The order of the low levels of HeH₃³⁺ (T shape, R = 1.5 bohr)

Two electrons move in the continuum around fixed nuclei: H(1), H(2) and H(3) are each a distance R from He, with H(1) and H(2) opposite and H(3) at right angles to them, where R = 1.5. In atomic units Ĥ = h₁ + h₂ + 1/r₁₂, with h = −∇²/2 − 2/r_He − 1/r_H(1) − 1/r_H(2) − 1/r_H(3). Energies omit the nuclear repulsion, 3·2/1.5 + 2·1/2.121 + 1/3 ≈ 5.276. The point group is C2v, with He at (0, 0, −0.30), H(1) at (0, 1.50, −0.30), H(2) at (0, −1.50, −0.30) and H(3) at (0, 0, 1.20). Levels are numbered 1¹A₁, 2¹A₁, … in each sector. How much of their order can be proved?

Bounds are rounded outwards (lower ones down, upper ones up). Gaps come from the printed numbers.

The states of h below −0.57 are counted by the eigenvalues above 1 of its Birman–Schwinger kernel. Expanding that in 2024 Sturmians, with a bound on the rest, shows that eigenvalue number 31 is at most 0.976, so there are only 30: 13×a₁ + 7×b₂ + 7×b₁ + 3×a₂. Gaussian orbitals |i⟩ approximate those, and 3×b₂ + 6×a₁ + 3×b₁ + a₂ more allow for correlation. Bounds on their residuals prove h ≥ Σ eᵢ|i⟩⟨i| − 0.57(1 − P), where P projects on all 43. These are the main ones used below, with their radius about the centre of charge, their mean inverse distance from each kind of centre (which shows where they sit) and their e:

orbital | √⟨r²⟩ | ⟨1/r_He⟩ | ⟨1/r_H(1)⟩ | ⟨1/r_H(3)⟩ | e
1a₁ | 0.877 | 1.99 | 0.68 | 0.72 | −4.023
1b₂ | 1.66 | 0.74 | 0.87 | 0.53 | −2.454
2a₁ | 1.55 | 0.83 | 0.50 | 1.24 | −2.368
3a₁ | 2.01 | 0.80 | 0.78 | 0.47 | −1.979
1b₁ | 1.8 | 0.73 | 0.52 | 0.56 | −1.935
4a₁ | 2.3 | 0.58 | 0.53 | 0.49 | −1.485
2b₂ | 2.5 | 0.48 | 0.48 | 0.52 | −1.342
1a₂ | 2.6 | 0.46 | 0.46 | 0.40 | −1.258
5a₁ | 2.6 | 0.46 | 0.40 | 0.49 | −1.227
2b₁ | 2.7 | 0.45 | 0.38 | 0.48 | −1.198
3b₂ | 3.3 | 0.43 | 0.42 | 0.34 | −1.151
6a₁ | 3.3 | 0.44 | 0.33 | 0.50 | −1.146

Without repulsion a configuration has its bare energy, the sum of its e. A state with an electron outside P is only known to lie above −4.023 − 0.57 = −4.593, a ceiling on every bound from these orbitals. Bazley's projection restores part of the repulsion: by Cauchy–Schwarz, 1/r₁₂ is at least the operator that is (Q r₁₂ Q)⁻¹ on a set Q of configurations and 0 elsewhere, so that replacement lowers every level. Here Q holds all 1849 products, and the true Ĥ in the same space gives upper bounds (61 s). Each gap is relative to the level's distance below the one-electron ion at −4.021.

level | leading configuration (uncertified) | its bare energy | lower | upper | gap
1¹A₁ | (1a₁)² 94% | −4.023 − 4.023 = −8.046 | −6.988 | −6.924 | 2.2%
1³B₂ | 1a₁ 1b₂ 98% | −4.023 − 2.454 = −6.477 | −5.890 | −5.879 | 0.59%
1³A₁ | 1a₁ 2a₁ 98% | −4.023 − 2.368 = −6.391 | −5.802 | −5.789 | 0.74%
1¹B₂ | 1a₁ 1b₂ 96% | −4.023 − 2.454 = −6.477 | −5.768 | −5.740 | 1.6%
2¹A₁ | 1a₁ 2a₁ 90% | −4.023 − 2.368 = −6.391 | −5.663 | −5.626 | 2.3%
2³A₁ | 1a₁ 3a₁ 97% | −4.023 − 1.979 = −6.002 | −5.471 | −5.459 | 0.83%
1³B₁ | 1a₁ 1b₁ 96% | −4.023 − 1.935 = −5.958 | −5.387 | −5.377 | 0.74%
3¹A₁ | 1a₁ 3a₁ 86% | −4.023 − 1.979 = −6.002 | −5.364 | −5.321 | 3.3%
1¹B₁ | 1a₁ 1b₁ 92% | −4.023 − 1.935 = −5.958 | −5.310 | −5.289 | 1.7%
3³A₁ | 1a₁ 4a₁ 94% | −4.023 − 1.485 = −5.508 | −5.033 | −5.022 | 1.1%
4¹A₁ | 1a₁ 4a₁ 89% | −4.023 − 1.485 = −5.508 | −5.016 | −5.000 | 1.6%
2³B₂ | 1a₁ 2b₂ 94% | −4.023 − 1.342 = −5.365 | −4.936 | −4.926 | 1.1%
2¹B₂ | 1a₁ 2b₂ 93% | −4.023 − 1.342 = −5.365 | −4.933 | −4.921 | 1.3%
1³A₂ | 1a₁ 1a₂ 94% | −4.023 − 1.258 = −5.281 | −4.870 | −4.859 | 1.3%
1¹A₂ | 1a₁ 1a₂ 93% | −4.023 − 1.258 = −5.281 | −4.867 | −4.855 | 1.4%
4³A₁ | 1a₁ 5a₁ 67% | −4.023 − 1.227 = −5.250 | −4.848 | −4.837 | 1.3%
5¹A₁ | 1a₁ 5a₁ 83% | −4.023 − 1.227 = −5.250 | −4.843 | −4.829 | 1.7%
3³B₂ | 1a₁ 3b₂ 91% | −4.023 − 1.151 = −5.174 | −4.826 | −4.816 | 1.3%
2³B₁ | 1a₁ 2b₁ 93% | −4.023 − 1.198 = −5.221 | −4.824 | −4.812 | 1.5%
5³A₁ | 1a₁ 6a₁ 66% | −4.023 − 1.146 = −5.169 | −4.822 | −4.809 | 1.6%
2¹B₁ | 1a₁ 2b₁ 91% | −4.023 − 1.198 = −5.221 | −4.820 | −4.806 | 1.8%

The same calculation puts every other level at −4.802 or above, so exactly 10·1 + 11·3 = 43 states lie lower, counting each level's spin and spatial degeneracy. The proved order is 1¹A₁ < 1³B₂ < 1³A₁ < 1¹B₂ < 2¹A₁ < 2³A₁ < 1³B₁ < 3¹A₁ < 1¹B₁ < 3³A₁ < 4¹A₁ < {2³B₂, 2¹B₂} < {1³A₂, 1¹A₂} < {4³A₁, 5¹A₁} < {3³B₂, 2³B₁, 5³A₁, 2¹B₁}, with overlapping enclosures in braces. Repulsion puts 1³A₁ below 1¹B₂, although 1a₁ 2a₁ starts 0.086 above 1a₁ 1b₂.

Separate Temple–Lehmann bounds with correlated Gaussians narrow 1¹A₁ to [−6.9306392, −6.9306211], 1³B₂ to [−5.8803473, −5.8803086], 1³A₁ to [−5.790995, −5.790749], 2¹A₁ to [−5.6343, −5.6309] and 3¹A₁ to [−5.3344, −5.3284].

Where one configuration makes up at least half of both a triplet and a singlet of the same symmetry, the best of these enclosures test Hund's rule. The means are those of the pure configuration in each spin:

configuration | levels | ⟨r₁₂⟩ | ⟨1/r₁₂⟩ | singlet − triplet | lower level
1a₁ 1b₂ | 1³B₂, 1¹B₂ | 1.87, 1.58 | 0.620, 0.806 | [0.1123086, 0.1403473] | triplet
1a₁ 2a₁ | 1³A₁, 2¹A₁ | 1.85, 1.60 | 0.623, 0.841 | [0.156449, 0.160095] | triplet
1a₁ 3a₁ | 2³A₁, 3¹A₁ | 2.04, 1.96 | 0.562, 0.733 | [0.1246, 0.1426] | triplet
1a₁ 1b₁ | 1³B₁, 1¹B₁ | 1.91, 1.71 | 0.614, 0.759 | [0.067, 0.098] | triplet
1a₁ 4a₁ | 3³A₁, 4¹A₁ | 2.27, 2.23 | 0.516, 0.572 | [0.006, 0.033] | triplet
1a₁ 2b₂ | 2³B₂, 2¹B₂ | 2.48, 2.46 | 0.468, 0.489 | [−0.007, 0.015] | undecided
1a₁ 1a₂ | 1³A₂, 1¹A₂ | 2.57, 2.56 | 0.451, 0.467 | [−0.008, 0.015] | undecided
1a₁ 5a₁ | 4³A₁, 5¹A₁ | 2.59, 2.58 | 0.450, 0.467 | [−0.006, 0.019] | undecided
1a₁ 2b₁ | 2³B₁, 2¹B₁ | 2.65, 2.64 | 0.440, 0.456 | [−0.008, 0.018] | undecided